Casimir bounds for Fe₅ as a sulfide-bridged cubane with a dangling site

All 5 sites are Fe²⁺ (s = 2). H = Σ J Sᵢ·Sⱼ over 7 bonds (model values, cm⁻¹):
J = 150 on 4–5
J = 50 on 1–2, 1–3, 1–4, 2–3, 2–4, 3–4
Bound E₀, the lowest of its 3125 energies, by splitting H into solvable pieces.

Bounds are rounded outwards (lower ones down, upper ones up). Gaps, the slack and its shares come from the printed numbers.

If H is a sum of pieces, E₀ is at least the sum of their lowest eigenvalues. S(A) sums the spins on the sites A, so S(A)² = Σ s(s+1) + 2Σ Sᵢ·Sⱼ. Two such spins of sizes a and b, coupled to c (written a ⊗ b → c), have S(A)·S(B) = [c(c+1) − a(a+1) − b(b+1)]/2. Images are under the 6 symmetries generated by (2 3) and (1 2).

Minimizing each bond, E₀ ≥ −6×50×2×(2 + 1) − 150×2×(2 + 1) = −2700. That would need S₄·S(1,2,3,5) = −4×6 = −24, below its minimum −18.

A star is a site with some of its neighbours. A linear program shares the couplings among stars:
  25 S₁·S(2,3) ≥ −25×2×(4 + 1) = −250; likewise S₂·S(1,3) and S₃·S(1,2)
  50 S₄·S(1,5) ≥ −50×2×(4 + 1) = −500; likewise S₄·S(2,5) and S₄·S(3,5)
Pairs in several pieces get their full J: 2×25 = 50 on 1–2; 3×50 = 150 on 4–5 (and pairs equivalent by symmetry). So E₀ ≥ −3×250 − 3×500 = −2250. No weights do better: ⟨Sᵢ·Sⱼ⟩ = −5 on 1–2, 1–3, 2–3; −4 on 1–4, 2–4, 3–4; −6 on 4–5 obeys all such inequalities at this energy. But it makes S(1,2,3,4)² = 24 + 2×(−3×5 − 3×4) = −30, below its minimum 0.

Adding triangles and tetrahedra:
  25 S(1,2,3,4)² ≥ 0
  150 S₄·S₅ ≥ −150×2×(2 + 1) = −900
Subtract the squares' s(s+1) terms, 100×6 = 600. So E₀ ≥ −900 − 600 = −1500. Bicliques such as S(1,2)·S(3,4) gain nothing.

S(A)², S(B)² and S(A)·S(B) commute, so mixed pieces are solvable too, bonded or not:
  50 S₄·S(1,2,3,5) + 12.5 S(1,2,3,5)² is least at 2 ⊗ 4 → 2: 50×(−10) + 12.5×20 = −250
  −25 S₅·S(1,2,3) + 12.5 S(1,2,3)² is least at 2 ⊗ 2 → 4: −25×4 + 12.5×6 = −25
  100 S₄·S₅ ≥ −100×2×(2 + 1) = −600
Pairs in several pieces get their full J: 2×25 = 50 on 1–2; 25 − 25 = 0 on 1–5; 100 + 50 = 150 on 4–5. Subtract the squares' s(s+1) terms, 87.5×6 = 525. So E₀ ≥ −250 − 25 − 600 − 525 = −1400.

Any state's mean energy bounds E₀ from above. A collinear state with 2, 4 down frustrates 1–3, 2–4 and gives −600 − 4×200 + 2×200 = −1000. In a coupled state Sᵢ acts as gᵢS(A) (projection theorem), with g = 1 at first. Joining A to B adds the energy K times the product S(A)·S(B), where K = Σ J gᵢgⱼ over the bonds between them:
  S₁ with S₂, 2 ⊗ 2 → 2: product (6 − 6 − 6)/2 = −3, K = 50, energy −150; g scales by 1/2 and 1/2.
  S(1,2) with S₃, 2 ⊗ 2 → 0: product (0 − 6 − 6)/2 = −6, K = 2×50×(1/2) = 50, energy −300.
  S₄ with S₅, 2 ⊗ 2 → 0: product (0 − 6 − 6)/2 = −6, K = 150, energy −900.
So E₀ ≤ −150 − 300 − 900 = −1350, with S = 0.

method | certified E₀ | relative gap to −1357.8
7 bonds | ≥ −2700.0 | 98.9%
+ 23 stars | ≥ −2250.0 | 66%
+ 5 triangles and tetrahedra | ≥ −1500.0 | 10%
+ 3 bicliques | ≥ −1500.0 | 10%
3 pieces as above | ≥ −1400.0 | 3.1%
SDP, ⟨O†O⟩ ≥ 0 for O linear in the spins (4 moments, <0.1 s) | ≥ −1500.1 | 10%
SDP, O quadratic (20 moments, <0.1 s) | ≥ −1360.9 | 0.23%
collinear | ≤ −1000.0 | 26%
coupled | ≤ −1350.0 | 0.57%
diagonalization (blocks ≤ 70, <0.1 s) | −1357.9 to −1357.8 | 0

Uncertified ⟨Sᵢ·Sⱼ⟩, averaged over images, in one of the degenerate ground states (coupled state in brackets): −2.67 (−3.00) on 1–2, −0.65 (0.00) on 1–4, −5.73 (−6.00) on 4–5. The last split's slack, −1357.8 + 1400 = 42.2, divides among its pieces by how far their means in that state (from unrounded correlations) exceed their minima:
piece | mean | minimum | share with images
100 S₄·S₅ | −573.3 | −600 | 63%
50 S₄·S(1,2,3,5) + 12.5 S(1,2,3,5)² | −242.3 | −250 | 18%
−25 S₅·S(1,2,3) + 12.5 S(1,2,3)² | −17.3 | −25 | 18%
Rounding makes the shares total 99%.

Diagonalization finds S = 1 for the ground state, not the coupled state's 0. It puts other total spins, led by 0, above −1350.1, so at least 7.7 cm⁻¹ higher.